Flux 0 or π in the Hubbard model on the chain of linked pentagons

Spin-½ electrons move on an infinite one-dimensional lattice with sites A, B, C, D and E in each cell. Each cell's bonds, with the far end's cell offset in brackets, are of four types:
  α (in pentagons): A–B, C–D
  β (in pentagons): A–E, D–E
  γ (in pentagons): B–C
  δ (links): D–A(1)
Coordination numbers are 3 for A and D, and 2 for B, C and E.

  H = −Σ_bonds t T_ij + Σ_sites U d_i,

with T_ij = Σ_σ (c†_iσ c_jσ + h.c.), n_i = n_i↑ + n_i↓ and d_i = n_i↑ n_i↓. Here t = 1 and U = 6. In a second model t has the opposite sign on A–E, in every cell. Which has the lower ground-state energy per site e, at n = 4/5, 1, 6/5, 8/5 and 9/5 electrons per site?

Bounds are rounded outwards (lower ones down, upper ones up). Gaps come from the printed numbers.

Only the product of signs around a ring matters. The mean diagonal element of the k-th power of the matrix −t_ij sums closed walks of k steps. For k = 2 to 7 it is 2.4, 0, 9.6, −2, 44.4 and −19.6 in the first model, and 2.4, 0, 9.6, 2, 44.4 and 19.6 in the second, so rings of five sites tell them apart.

Lower bounds come from Anderson's argument. In a symmetry-averaged state equivalent terms have equal means, so one cell of H − μ Σ n_i has the same mean as any cluster operator h with the same total coefficient for each type of term. That mean is at least the lowest level of h over all particle numbers, or the sum of these if several clusters share h. The equivalent sites are A ~ D and B ~ C. In the second model the symmetries may change signs of c, so within a type a hopping on a reversed bond counts with a minus sign. The coefficients are optimized on the sites A0 B0 C0 E0 (I) and C0 D0 E0 A1 (II), and then on D0 A1 B1 C1 D1 E1 A2, there with T_ij and S_i·S_j allowed on further pairs (S_i the spin at i), in 1 s a point. Sites are named by position, so B1 is site B of cell 1. Upper bounds are from matrix-product states of bond dimension up to 56. The gap between the two is given relative to the energy that the upper bound gains over uncorrelated sites, filled at random so as to minimize just the on-site terms.

For the first model at n = 6/5, with sites numbered from 1 as listed, the coefficients on four sites, at μ = 4.96, round to
  h on I = −0.83 T_12 − 0.57 T_14 − T_23 + 2.98 d_1 + 6.44 d_2 + 3.4 d_3 + 1.72 d_4 − 2.44 n_1 − 5.28 n_2 − 2.92 n_3 − 1.49 n_4.
  h on II = −1.17 T_12 − 1.43 T_23 − T_24 + 8.1 d_2 + 0.92 d_4 + 2.16 d_1 + 4.28 d_3 − 6.79 n_2 − 0.69 n_4 − 1.72 n_1 − 3.47 n_3.
With 0, 1, 2, … electrons the lowest levels are about 0.00, −5.83, −9.39, −11.88, −13.535, −13.532, −13.14, −11.92, −9.72 on I; 0.00, −7.65, −12.04, −13.95, −14.806, −14.811, −14.63, −12.96, −9.88 on II. The proved minima give e ≥ [−13.5348 − 14.8109 + 4.96 × 6]/5 ≥ 0.2828. A separate certificate, not shown, has less rounded coefficients, and its own minima over all particle numbers give 0.2836.

The table's other lower bounds, including all those on 7 sites, come from separate certificates that are not shown. Unless stated otherwise, what follows uses the better lower bound in each row.
n | model | lower bound, 4 sites | lower bound, 7 sites | upper bound | uncorrelated sites | gap
4/5 | first | −0.9164 | −0.7672 | −0.7193 | 0 | 6.7%
4/5 | second | −0.9164 | −0.8272 | −0.8043 | 0 | 2.8%
1 | first | −0.6227 | −0.4769 | −0.4516 | 0 | 5.6%
1 | second | −0.6227 | −0.4768 | −0.4516 | 0 | 5.6%
6/5 | first | 0.2836 | 0.3728 | 0.3957 | 1.2000 | 2.8%
6/5 | second | 0.2836 | 0.4328 | 0.4807 | 1.2000 | 6.7%
8/5 | first | 2.7382 | 2.8571 | 2.8721 | 3.6000 | 2.1%
8/5 | second | 2.7382 | 2.8206 | 2.8469 | 3.6000 | 3.5%
9/5 | first | 4.3037 | 4.3731 | 4.3788 | 4.8000 | 1.4%
9/5 | second | 4.3037 | 4.3285 | 4.3467 | 4.8000 | 4.0%

The second energy minus the first lies, at
  n = 4/5: between −0.8272 + 0.7193 = −0.1079 and −0.8043 + 0.7672 = −0.0371, so the second model is lower.
  n = 1: between −0.4768 + 0.4516 = −0.0252 and −0.4516 + 0.4769 = 0.0253, so these bounds do not decide. The energies are in fact equal: up to signs of c the second model reverses every t, and so does particle–hole conjugation.
  n = 6/5: between 0.4328 − 0.3957 = 0.0371 and 0.4807 − 0.3728 = 0.1079, so the first model is lower.
  n = 8/5: between 2.8206 − 2.8721 = −0.0515 and 2.8469 − 2.8571 = −0.0102, so the second model is lower.
  n = 9/5: between 4.3285 − 4.3788 = −0.0503 and 4.3467 − 4.3731 = −0.0264, so the second model is lower.
The 4-site bound has no ring in it, so it cannot tell the models apart. By continuity the two energies cross between n = 4/5 and 6/5, and between n = 6/5 and 8/5.